An exciton moving across a magnetic field

An electron and a hole with mass ratio m_h/m_e = 3 have pseudomomentum K = 0.8 across a field B = 0.2, which puts their guiding centres K/B = 4 apart. In units with reduced mass and Coulomb coupling 1, their relative motion has H = ½(p + A)² + 0.00375(x − 4)² + 0.00375y² − 1/r, with A = (−0.05y, 0.05x, 0). Enclose E, the lowest level with even parity under z → −z, in the 3D continuum.

Bounds, including intermediate ones, are rounded outwards (lower ones down, upper ones up), and each ε up to which W ≥ 0 is proved is rounded down. Gaps and percentages come from the printed numbers.

Expanded, H = H₀ − 1/r with H₀ = ½p² + 0.005ρ² − 0.03x + 0.05L_z + 0.06, where ρ² = x² + y². Its normal modes have Ω⁴ − 0.025Ω² + 5.625e-5 = 0, or Ω = 0.05 and 0.15, and motion along z is free. So its spectrum in the sector starts at E₀ = 0.1.

By the diamagnetic inequality, 0.496(p + A)² − 1/r ≥ −0.5/0.992. The rest of H is at least 0.0077, so E ≥ −0.4964. Giving 0.32p² to the attraction puts its level n = 1 at −0.5/0.64. Then H₀ − 0.32p² has Ω⁴ − 0.0122Ω² + 1.210e-6 = 0, or Ω = 0.01 and 0.11; and a classical minimum of −24/275, so it's at least −0.0273. Together, E ≥ −0.8086. From above, the trial function e^(−λr) with nℓ, m = 1s, 0 has ⟨H⟩ = 0.5λ² − λ + 0.06 + 0.01/λ², and λ = 1 gives E ≤ −0.43.

To prove E ≥ ε, show that H − ε has no negative eigenvalue. For a share t of the kinetic energy, write H − ε = [t(p² + λ²)/2 − 1/r] + W. The bracket is diagonal in the Sturmians, which are Coulomb functions with the common exponent λ and ⟨1/r⟩ = 1. Its entries are tλn − 1, with n = radial nodes + ℓ + 1, so only the first few are negative. If W ≥ 0, then W ≥ WP(PWP)⁻¹PW for any projector P (Aronszajn), and with P on a few Sturmians that leaves a finite matrix. For one function φ, with w = ⟨s, Wφ⟩ on each Sturmian s, the determinant changes sign, so that one negative eigenvalue is lifted, if ⟨φ, Wφ⟩ + Σw²/(tλn − 1) < 0. Sturmians left out of a table have w = 0.

Take t = 0.61, λ = 1.2 and ε = −0.447. Then H₀ − 0.305p² has Ω⁴ − 0.0128Ω² + 1.960e-6 = 0, or Ω = 0.01244998 and 0.1124500; and a classical minimum of −0.06535714, so it's at least −0.0029072. That is at least ε + tλ²/2 = −0.0078, so W ≥ 0. For the single Sturmian φ with nℓ, m = 1s, 0, which L_z annihilates,
  Wφ = [0.468/r − 0.213 + 0.005ρ² − 0.03x]φ.
The table has each operator's element between s and φ at λ = 1. By scaling, w is their sum with the weights −0.213/1.2 = −0.1775, 0.005/1.2³ ≈ 0.0028935 and −0.03/1.2² ≈ −0.020833, plus 0.468 for s = φ.
s (nℓ, m) | overlap | ρ² | x | w | tλn − 1 | w²/(tλn − 1)
1s, 0 | 1 | 2 | 0 | 0.2963 | −0.268 | −0.3276
2s, 0 | −√2/2 | −3√2 | 0 | 0.1132 | 0.464 | 0.02762
2p, 1 | 0 | 0 | −1 | 0.02083 | 0.464 | 9.4e-4
2p, −1 | 0 | 0 | 1 | −0.02083 | 0.464 | 9.4e-4
3s, 0 | 0 | 2√3 | 0 | 0.01002 | 1.196 | 8.4e-5
3p, 1 | 0 | 0 | 1/2 | −0.01042 | 1.196 | 9.1e-5
3p, −1 | 0 | 0 | −1/2 | 0.01042 | 1.196 | 9.1e-5
3d, 0 | 0 | −√6 | 0 | −0.007088 | 1.196 | 4.2e-5
4s, 0 | 0 | −1 | 0 | −0.002894 | 1.928 | 4.3e-6
4d, 0 | 0 | 1 | 0 | 0.002894 | 1.928 | 4.3e-6
The last column and ⟨φ, Wφ⟩ = 0.2963 add up to −0.0015 < 0. That lifts the bracket's only negative entry, so E ≥ −0.447.

A mixture φ = Σ c·s does better, at t = 0.54, λ = 1.3 and ε = −0.435. Then H₀ − 0.27p² has Ω⁴ − 0.0142Ω² + 4.410e-6 = 0, or Ω = 0.0178233 and 0.117823; and a classical minimum of −27/700, so it's at least 0.029251. That covers ε + tλ²/2 = 0.0213. With ⟨X⟩ for ⟨s, Xφ⟩ at λ = 1.3,
  w = ⟨s, Wφ⟩ = 0.598·n·c − 0.35⟨1⟩ + 0.005⟨ρ²⟩ − 0.03⟨x⟩, as L_z annihilates φ.
s (nℓ, m) | c | ⟨1⟩ | ⟨ρ²⟩ | ⟨x⟩ | w | tλn − 1 | w²/(tλn − 1)
1s, 0 | 6 | 5.1593 | 7.3931 | 0 | 1.8192 | −0.298 | −11.106
2s, 0 | −1 | −4.8020 | −17.959 | 0 | 0.39491 | 0.404 | 0.38602
2p, 1 | 0 | 0 | 0 | −4.8055 | 0.14417 | 0.404 | 0.0514
2p, −1 | 0 | 0 | 0 | 4.8055 | −0.14417 | 0.404 | 0.0514
3s, 0 | 0 | 0.94211 | 18.380 | 0 | −0.23784 | 1.106 | 0.0511
3p, 1 | 0 | 0 | 0 | 3.4488 | −0.10346 | 1.106 | 0.00968
3p, −1 | 0 | 0 | 0 | −3.4488 | 0.10346 | 1.106 | 0.00968
3d, 0 | 0 | 0 | −10.6314 | 0 | −0.053157 | 1.106 | 0.00255
4s, 0 | 0 | 0 | −8.5243 | 0 | −0.042622 | 1.808 | 0.00100
4p, 1 | 0 | 0 | 0 | −0.66156 | 0.019847 | 1.808 | 2.18e-4
4p, −1 | 0 | 0 | 0 | 0.66156 | −0.019847 | 1.808 | 2.18e-4
4d, 0 | 0 | 0 | 6.5932 | 0 | 0.032966 | 1.808 | 6.01e-4
5s, 0 | 0 | 0 | 1.43936 | 0 | 0.0071968 | 2.51 | 2.06e-5
5d, 0 | 0 | 0 | −1.20426 | 0 | −0.0060213 | 2.51 | 1.44e-5
Here Σ cw = 10.52 and the last column sums to −10.54. Their total is negative, so E ≥ −0.435.

Now P takes all Sturmians with n ≤ N. The upper bound is Rayleigh–Ritz's in the same shells, with its own λ, and both are checked in interval arithmetic.
N | functions | λ | t | lower | upper | gap/binding | seconds, given λ
1 | 1 | 1 | 0.68 | −0.4368 | −0.4300 | 0.013 | 0.03
2 | 4 | 0.9 | 0.69 | −0.43226 | −0.432044 | 4.1e-4 | 0.02
3 | 10 | 1 | 0.68 | −0.432152 | −0.432118 | 6.4e-5 | 0.03
5 | 35 | 1.2 | 0.6 | −0.43213466 | −0.43213443 | 4.3e-7 | 0.03
The binding energy obeys 0.53213443 ≤ E₀ − E ≤ 0.53213466, and relative gaps use its lower end. The earlier lower bounds fall short of the best upper one by 12% (diamagnetic inequality), 71% (shared kinetic energy), 2.8% (one-function projection) and 0.54% (mixture).

Perturbation theory from −1/2 adds 0.07 at first order, and −3.583e-4 (ℓ = 0), −0.002025 (ℓ = 1) and −8.333e-5 (ℓ = 2) at second order. Its total, −0.432467, is below the best lower bound by 0.062% of the binding energy.

At N = 3 and λ = 1, a small t leaves more Sturmians with tλn < 1, and a large t makes W ≥ 0 fail sooner:
t | 1/(tλ) | W ≥ 0 is proved up to ε = | lower
0.07 | 14.3 | 0.0598 | none found
0.2 | 5.00 | −0.0161 | none found
0.4 | 2.50 | −0.1397 | −0.432212
0.68 | 1.47 | −0.4292 | −0.432152
0.71 | 1.41 | −0.5674 | −0.568

The best Ritz function's moments (uncertified), with the first trial's in brackets, are ⟨1/r⟩ ≈ 1.01 (1.00), ⟨x²⟩ ≈ 0.971 (1.00), ⟨y²⟩ ≈ 0.939 (1.00), ⟨z²⟩ ≈ 0.980 (1.00), ⟨x⟩ ≈ 0.118 (0) and ⟨L_z⟩ ≈ −8.80e-4 (0). The weights of ℓ = 0, 1 and 2 are 0.9960, 0.0039 and 8.4e-5.

Varying m_h/m_e, which leaves E₀ the same:
m_h/m_e | binding at least | at most
1.25 | 0.51438 | 0.51442
2 | 0.52170 | 0.52175
3 | 0.53213 | 0.53214
5 | 0.54689 | 0.54693

The sector's lowest level of H + gx is concave in g, and its slope is the mean ⟨x⟩. So the chords between lower bounds at ±g and E ≤ −0.43213443 enclose that mean.
g | lower at g | lower at −g | mean ≥ | ≤
0.009 | −0.43123480 | −0.43337264 | 0.099 | 0.138
0.0009 | −0.43202975 | −0.43224296 | 0.1163 | 0.1206
0.00009 | −0.43212402 | −0.43214534 | 0.1156 | 0.1213
The exciton's velocity is dE/dK = 0.0375·(4 − ⟨x⟩), so 0.14547 ≤ dE/dK ≤ 0.14564, against 0.15 without the field.